The ground-state spin of Cu₈Cr₄ as a triangulated polyhedron with 12 vertices

Sites 1, 3, 5…9, 12 are Cu²⁺ (s = 1/2); sites 2, 4, 10, 11 are Cr³⁺ (s = 3/2). H = Σ J Sᵢ·Sⱼ over 30 bonds (model values, cm⁻¹):
J = 60 on 1–7, 3–5, 5–6, 5–8, 6–7, 6–12, 7–8, 8–9
J = 20 on the path 1–2–…–5, 1–4, 2–5, 2–6, 2–7, 4–7, 4–8, 5–11, 6–10, 6–11, 7–10, 8–10, 8–11, 9–10, 9–11, 10–12, 11–12
J = 6 on 2–4, 10–11
Without diagonalizing, which total spin from 0 to 10 has the least energy E(S)? M is the total Sᶻ.

Bounds are rounded outwards (lower ones down, upper ones up). Differences and the percentage come from the printed bounds.

Lieb–Mattis fails on the loop 1–2–4–1, with its 3 antiferromagnetic bonds. A best collinear state turns 2, 4, 10, 11 down and frustrates 10 bonds, for an energy −447 + 2×147 = −153 and |M| = 2. Others tie with it at |M| = 0, 3 and 4.

S(A) sums the spins on the sites A, and a ⊗ b → c gives the sizes of two spins and of their sum. In a coupled state Sᵢ acts as gᵢS(A) (projection theorem), with g = 1 at first. Joining A to B adds the energy K times the product S(A)·S(B), where K = Σ J gᵢgⱼ over the bonds between them:
  Align S(1,3) to 1: g = 1/2.
  Align S(2,4) to 3: g = 1/2, inner bonds 6×2.25 = 13.5.
  Align S(5,7) to 1: g = 1/2.
  Align S(6,8) to 1: g = 1/2.
  Align S(9,12) to 1: g = 1/2.
  Align S(10,11) to 3: g = 1/2, inner bonds 6×2.25 = 13.5.
  S(1,3) with S(2,4), 1 ⊗ 3 → 2: product (6 − 2 − 12)/2 = −4, K = 4×20×(1/2)×(1/2) = 20, energy −80; g scales by (2 − 4)/6 = −1/3 and 4/3.
  S(9,12) with S(10,11), 1 ⊗ 3 → 2: product (6 − 2 − 12)/2 = −4, K = 4×20×(1/2)×(1/2) = 20, energy −80; g scales by (2 − 4)/6 = −1/3 and 4/3.
  S(1,2,3,4) with S(9,10,11,12), 2 ⊗ 2 → 4: product (20 − 6 − 6)/2 = 4, K = 0, energy 0; g scales by 1/2 and 1/2.
  S(5,7) with S(6,8), 1 ⊗ 1 → 1: product (2 − 2 − 2)/2 = −1, K = 4×60×(1/2)×(1/2) = 60, energy −60; g scales by 1/2 and 1/2.
  S(1,2,3,4,9,10,11,12) with S(5,6,7,8), 4 ⊗ 1 → 3: product (12 − 20 − 2)/2 = −5, K = 4×60×(−1/12)×(1/4) + 12×20×(1/4)×(1/3) = 15, energy −75.
So min E ≤ 2×13.5 − 2×80 − 60 − 75 = −268, with S = 3. A matrix-product state certifies E(3) ≤ −282.84. Any sector with a lower bound above that is out.

Split H − (1398/11)M into solvable pieces and their symmetry images, whose minima add up to a lower bound. M′ is a piece's own M:
  (93/11) S₁·S₇ − (93/11)M′ is least at 1/2 ⊗ 1/2 → 0: (93/11)×(−3/4) − (93/11)×0 = −279/44; likewise S₃·S₅, S₆·S₁₂ and S₈·S₉
  (78/11) S₂·S(1,3) − (195/11)M′ is least at 3/2 ⊗ 1 → 3/2: (78/11)×(−1) − (195/11)×(3/2) = −741/22; likewise S₄·S(1,3), S₁₀·S(9,12) and S₁₁·S(9,12)
  (64/11) S₅·S(3,11) − (160/11)M′ is least at 1/2 ⊗ 2 → 3/2: (64/11)×(−3/2) − (160/11)×(3/2) = −336/11; likewise S₆·S(2,12), S₇·S(1,10) and S₈·S(4,9)
  (252/11) S₅·S(3,6,8) is least at 1/2 ⊗ 3/2 → 1: (252/11)×(−5/4) = −315/11; likewise S₆·S(5,7,12), S₇·S(1,6,8) and S₈·S(5,7,9)
  (109/22) S(1,2,7)² − (545/22)M′ is least at spin 3/2: (109/22)×(15/4) − (545/22)×(3/2) = −1635/88 [8 images]
  (39/11) S(2,5,6)² − (117/11)M′ is least at spin 1/2: (39/11)×(3/4) − (117/11)×(1/2) = −117/44 [8 images]
  (3/2) S(1,2,4,7)² − 12M′ is least at spin 3: (3/2)×12 − 12×3 = −18; likewise S(2,3,4,5)², S(6,10,11,12)² and S(8,9,10,11)²
Bonds in several pieces get their full J: 109/11 + 78/11 + 3 = 20 on 1–2, 2–5; 252/11 + 2×109/11 + 93/11 + 64/11 + 3 = 60 on 1–7; 2×3 = 6 on 2–4; 2×78/11 + 64/11 = 20 on 2–6; 2×252/11 + 2×78/11 = 60 on 5–6 (and bonds equivalent by symmetry). The pieces' fields total 2×545/22 + 2×195/11 + 160/11 + 12 + 93/11 = 120 on 1, 3, 9, 12; 2×545/22 + 195/11 + 160/11 + 2×12 + 2×117/11 = 1398/11 on 2, 4, 10, 11; 2×545/22 + 160/11 + 12 + 4×117/11 + 93/11 = 1398/11 on 5, 6, 7, 8. The field missing on single spins costs at most 4×(78/11)×(1/2) = 156/11. Subtract the squares' s(s+1) terms, 411. The sum is −4×279/44 − 4×741/22 − 4×336/11 − 4×315/11 − 8×1635/88 − 8×117/44 − 4×18 − 156/11 − 411 = −11703/11, so at M = S, E(S) ≥ −11703/11 + (1398/11)S. That reaches −282.84 at S ≈ 6.15, and excludes S ≥ 7.

A moment bound minimizes ⟨H⟩ requiring only ⟨O†O⟩ ≥ 0 for spin polynomials O of a given degree (at degree 3, scalars and vectors on connected sites), and that S² acts as S(S+1) in the moments used. Optimality adds two facts about a sector's lowest state: ⟨[H, Sᵢ·Sⱼ×Sₖ]⟩ = 0, and ⟨[O, [H, O]]⟩ ≥ 0 for O = Σ c Sᵢ·Sⱼ. Certified bounds on E(S) (costs are for S = 3), with a dash where one wasn't run:
S | multiplets | degree 1 (15 moments, <0.1 s) ≥ | degree 2 (279, 0.2 s) ≥ | + optimality (279, 0.4 s) ≥ | + degree 3 (2173, 7 s) ≥ | trial ≤
0 | 604 | −468.88 | −290.64 | −287.92 | −282.73 | –
1 | 1606 | −473.58 | −293.55 | −290.71 | −284.48 | −280.67
2 | 2098 | −482.86 | −297.08 | −293.92 | −286.06 | −282.10
3 | 2024 | −496.49 | −299.64 | −295.91 | −286.70 | −282.84
4 | 1560 | −501.21 | −292.11 | −289.00 | −282.46 | −281.63
5 | 979 | −476.83 | −257.23 | – | – | –
6 | 497 | −429.19 | −199.51 | – | – | –
The spins not listed are already excluded.

Degree 1 removes none; degree 2 removes S = 5 and 6; optimality removes none; degree 3 removes S = 0 and 4. E(3) is enclosed to 3.86 cm⁻¹ (1.4% of 282.84). The bounds don't decide among S = 1, 2 and 3. The trial energy for S = 2 is 0.74 cm⁻¹ above that for 3, and E(2) is enclosed to 3.96.

Uncertified mean ⟨Sᶻᵢ⟩ at M = S = 3 in the last relaxation (trial state in brackets): −0.24 (−0.22) on {1,3,9,12}, 1.08 (1.05) on {2,4,10,11}, −0.09 (−0.07) on {5,6,7,8}. Over all sites they add up to M, apart from rounding.